Consistent marginals for the spin-½ Heisenberg two-leg ladder with a field along x

Each cell n ∈ ℤ has spins aₙ and bₙ of length ½ (ħ = 1), and

H = Σₙ [aₙ·aₙ₊₁ + bₙ·bₙ₊₁ + 1.5 aₙ·bₙ − 0.5 (aˣₙ + bˣₙ)].

Bound the ground-state energy per cell, e, by requiring a cluster's density matrix to look translation invariant.

Gaps and percentages come from the printed, rounded numbers, unless stated otherwise.

On the consecutive sites a₁, b₁, a₂, b₂, a₃ (written a₁…a₃), sharing each term equally among its copies gives

K = (1/2) (a₁·a₂ + a₂·a₃) + b₁·b₂ + (3/4) (a₁·b₁ + a₂·b₂) − (1/6) (aˣ₁ + aˣ₂ + aˣ₃) − (1/4) (bˣ₁ + bˣ₂),

whose translates add up to H. The lowest of the 32 levels of K is −1.6674. So e ≥ −1.668 (bounds are verified and rounded outwards). Averaged over translations, the true state has the same reduced density matrix (marginal) on a₁b₁a₂ and a₂b₂a₃, and minimizing ⟨K⟩ under that condition raises the bound to −1.528. To see what matters, each row below requires one more operator to have the same mean on all its copies in the cluster. Each was picked for its gain and simplicity, from up to 13 tried at that step.

operator | copies' means in the previous optimal density matrix | e ≥ | part of the full gain so far | lost if only this row is dropped (from unrounded values)
aˣₙ | 0.17, −0.15, 0.41 | −1.591 | 55% | 11%
aₙ·bₙ | −0.468, −0.408 | −1.584 | 60% | 13%
bˣₙaˣₙ₊₁ | 0.076, 0.046 | −1.578 | 64% | 27%
bᶻₙaᶻₙ₊₁ | 0.085, 0.056 | −1.572 | 69% | 23%
bʸₙaʸₙ₊₁ | 0.089, 0.047 | −1.550 | 84% | 23%
aₙ·aₙ₊₁ | −0.28, −0.46 | −1.538 | 93% | 7%
aˣₙbˣₙaˣₙ₊₁ | −0.004, −0.016 | −1.537 | 94% | 0.6%

The multipliers of these conditions add terms that cancel between translates. Rounded, they give the certificate

K′ = 0.6 a₁·a₂ + 0.4 a₂·a₃ + b₁·b₂ + 0.45 a₁·b₁ + 1.05 a₂·b₂ − 0.15 aˣ₁ − 0.3 aˣ₂ − 0.05 aˣ₃ − 0.25 bˣ₁ − 0.25 bˣ₂ + 1.3 bˣ₁aˣ₂ − 1.3 bˣ₂aˣ₃ + 1.2 bᶻ₁aᶻ₂ − 1.2 bᶻ₂aᶻ₃ + 1.2 bʸ₁aʸ₂ − 1.2 bʸ₂aʸ₃ + 0.15 aˣ₁bˣ₁aˣ₂ − 0.15 aˣ₂bˣ₂aˣ₃.

The lowest of the 32 levels of K′ is −1.5394. So e ≥ −1.540. The last row's −1.537 uses the multipliers before rounding, and the full −1.528 uses all the conditions, in separate certificates.

Matrix-product states of bond dimension χ give e ≤ −1.255 (χ = 2), −1.399 (χ = 4) and −1.414 (χ = 8 to 32). The best product state found has −0.911, so the correlation energy is about 0.503. The table's three lower bounds impose no condition, equal means for the terms of H, and equal marginals. The gap from the third to −1.414 is given relative to the correlation energy.

best cluster tried of each length | states | no condition | terms of H | marginals | gap | time
a₁…b₂ | 16 | −1.777 | −1.777 | −1.777 | 72% | 0.4 s
a₁…a₃ | 32 | −1.668 | −1.582 | −1.528 | 23% | 0.03 s
b₁…a₄ | 64 | −1.625 | −1.475 | −1.459 | 8.9% | 0.06 s
a₁…a₄ | 128 | −1.563 | −1.462 | −1.443 | 5.8% | 0.3 s
a₁…b₄ | 256 | −1.516 | −1.447 | −1.443 | 5.8% | 4 s

Hence −1.443 ≤ e ≤ −1.414. The lower bound comes from the marginals on a₁…a₄, by a separate certificate that is not printed. On a₁…b₄, operators outside H close 12% of the gap left at −1.447.

uncertified mean (a selection) | optimum on 5 spins | on 8 | trial state
aₙ·aₙ₊₁ | −0.399 | −0.318 | −0.280
bₙ·bₙ₊₁ | −0.498 | −0.318 | −0.280
aₙ·bₙ | −0.408 | −0.537 | −0.571
aˣₙ | 0.022 | 0.000 | 0.000
bˣₙ | 0.015 | 0.000 | 0.000
bˣₙaˣₙ₊₁ | 0.070 | 0.071 | 0.065
bᶻₙaᶻₙ₊₁ | 0.076 | 0.071 | 0.065
bʸₙaʸₙ₊₁ | 0.076 | 0.071 | 0.065

The optimum has entropy 1.13 bits on a₁…a₃ but 1.78 on a₁b₁a₂, a drop that no translation-invariant state can have. On a₁…b₄ the drop is 1.1 bits.

With coefficient g on O = aˣₙ + bˣₙ, equal marginals within a₁…a₄ and freshly optimized trial states with χ ≤ 16 give:

g | e ≥ | e ≤ | product state | gap | ⟨O⟩ at the optimum | in the trial state
−0.25 | −1.443 | −1.414 | −0.884 | 5.5% | 0.000 | 0.000
−0.5 | −1.443 | −1.414 | −0.911 | 5.8% | 0.000 | 0.000
−0.75 | −1.443 | −1.414 | −0.955 | 6.3% | 0.000 | 0.000
−1 | −1.453 | −1.423 | −1.018 | 7.4% | 0.154 | 0.102
−1.5 | −1.565 | −1.518 | −1.196 | 15% | 0.252 | 0.266